The dipole moment μ_y of methanethiol from energy bounds alone

Methanethiol, CH₄S, has the SMILES CS, whose order numbers its heavy atoms. The conformer taken has these (x, y, z) in Å and their images under x → −x: C1 (0, −0.23, −0.42), S2 (0, −0.10, 1.36), H on C1 (0.89, 0.21, −0.87), H on C1 (0, −1.30, −0.64), H on S2 (0, 1.23, 1.44). Ĥ is the Coulomb Hamiltonian of 8 electrons (18 more are frozen) in 7 orbitals: 2a″² 9a′² 10a′² 3a″² of Hartree–Fock (RHF) in cc-pVDZ, and the span of their 3 most occupied MP2 natural virtuals. Its rounded integrals define a finite-basis problem, not the continuum one. Energies are in mEh, with totals counted from E(RHF) = −437.725 Eh. The Fock levels are 2a″ −589 (51% on C1), 9a′ −528 (37% on C1), 10a′ −457 (69% on S2), 3a″ −353 (93% on S2), 11a′ 339 (53% on S2), 12a′ 539 and 4a″ 650. Percentages are uncertified weights of orbitals on atoms and, below, of vectors in excitations i → a of the RHF determinant (only the largest are listed).

ψ is the lowest of 254 ¹A′ states (in Cs), and A is the dipole moment μ_y, Σqy over all charges q, about the centre of nuclear charge (in D). Operators are projected on these states. Enclose ⟨A⟩ in ψ from the concavity of the lowest energy of Ĥ + λA, using a sharp floor under the second level and these trial states, found anew at each λ in fixed orbitals: configuration interaction truncated by excitation rank. Bounds are rounded outwards. Widths are taken from the printed bounds; other table entries, intermediate steps and diagnostics use unrounded values.

As exceptions, the worked example's bounds on ⟨A⟩, its δ, each λ* and ratios quoted in the text come from the printed numbers. The Ritz bound U is rounded up, and Temple's L down.

Shell by shell, RHF gives 0.8833 (frozen electrons) − 2×0.3421 (2a″) + 2×0.1555 (9a′) + 2×0.2753 (10a′) − 2×0.1558 (3a″) ≈ 0.749. A's spectrum lies between A₋ = −6.8 and A₊ = 7.8. With ψ as a trial state, the lowest ¹A′ level of Ĥ + λ(A − 0.7) obeys E₀(λ) ≤ E₀(0) + λ(⟨A⟩ − 0.7). So ⟨A⟩ is enclosed by a Ritz bound U ≥ E₀(0) and Temple's L = E − σ²/(β − E) ≤ E₀(±λ), where E and σ are a trial state's mean energy and spread. β is the second level (at λ = 0, 89% 10a′ → 11a′) rounded down, and is proved by an untimed Cholesky factorization after lifting the lowest state. λ is in mEh per D.

CISDT (131 functions) has U = −33.52. At λ = 10, L = −34.677 − 30.538²/(486 + 34.677) ≈ −36.47, so ⟨A⟩ ≥ 0.7 + (−36.47 + 33.52)/10 ≈ 0.40. At λ = −10, L = −36.095 − 30.925²/(486 + 36.095) ≈ −37.93, so ⟨A⟩ ≤ 0.7 + (−33.52 + 37.93)/10 ≈ 1.15.
λ | E | σ | β | L | ⟨A⟩
−50 | −81.80 | 26.6 | 458 | −83.11 | ≤ 1.70
−20 | −42.33 | 30.3 | 482 | −44.08 | ≤ 1.23
−10 | −36.09 | 30.9 | 486 | −37.93 | ≤ 1.15
−5 | −34.35 | 31.1 | 487 | −36.20 | ≤ 1.24
−2 | −33.74 | 31.1 | 487 | −35.60 | ≤ 1.74
0 | −33.52 | 31.0 | 487 | −35.38 | –
2 | −33.45 | 31.0 | 487 | −35.30 | ≥ −0.19
5 | −33.63 | 30.9 | 487 | −35.46 | ≥ 0.31
10 | −34.68 | 30.5 | 486 | −36.47 | ≥ 0.40
20 | −39.59 | 29.5 | 482 | −41.26 | ≥ 0.31
50 | −76.60 | 25.1 | 455 | −77.79 | ≥ −0.19

Summed over excited states, the uncertified curvature −E₀″(0) is χ = 2×1.85²/522 (89% 10a′ → 11a′) + 2×1.28²/685 (69% 10a′ → 12a′) + 2×1.52²/771 (62% 3a″ → 4a″) + 2×1.62²/792 (54% 9a′ → 12a′) + … ≈ 0.0372. If the uncertainty δ = U − L(0) = 1.86 and χ stayed constant, ±λ would give a width of 2δ/λ + χλ, which is least, 0.74, at λ* = √(3.72/0.0372) ≈ 10. Of the actual 0.75, rounding aside, about 51% comes from curvature, 40% from the errors of L and the rest from the error of U.

For each trial space, trying round λ in a range set by λ*, the excitation gap and A's spread, and with the width in units of 0.0228, the distance from RHF's 0.7493 to the uncertified true 0.7721:
trial | dimension | ms each | δ | λ* | best λ tried | lower | upper | width
RHF | 1 | <0.1 | 99 | 73 | ±50 | −3.0 | 4.5 | 330
CISD | 49 | 0.4 | 2.3 | 11 | ±10 | 0.33 | 1.21 | 39
CISDT | 131 | 0.9 | 1.9 | 10 | ±10 | 0.40 | 1.15 | 33
CISDTQ | 218 | 2 | 0.010 | 0.73 | ±1 | 0.743 | 0.802 | 2.6
CISDTQ5 | 248 | 3 | 0.0061 | 0.57 | ±0.5 | 0.750 | 0.794 | 1.9

From CISDT to CISDTQ5, δ shrinks 310-fold and the width 17-fold. ⟨A⟩ is positive, as CISD is the first to prove. Of the uncertified shift, 0.0228, changes of occupation (chiefly 10a′ −0.019, 3a″ −0.018, 11a′ +0.021, 12a′ +0.018 and 4a″ +0.011) supply −0.0088. The other 0.0316 is off-diagonal, A_pq times the density matrix, with its largest terms from 9a′–11a′ (2×1.08×0.0171 ≈ 0.037) and 3a″–4a″ (2×0.420×(−0.0131) ≈ −0.011).

Varying C1–S2 (moving its two sides rigidly), with new orbitals, CISDTQ5 gives:
C1–S2 | RHF value | β − U | δ | λ | lower | upper
1.50 Å | 0.64 | 575 | 0.0050 | ±0.5 | 0.630 | 0.673
1.78 Å | 0.749 | 521 | 0.0061 | ±0.5 | 0.750 | 0.794
2.10 Å | 0.743 | 416 | 0.021 | ±1 | 0.748 | 0.828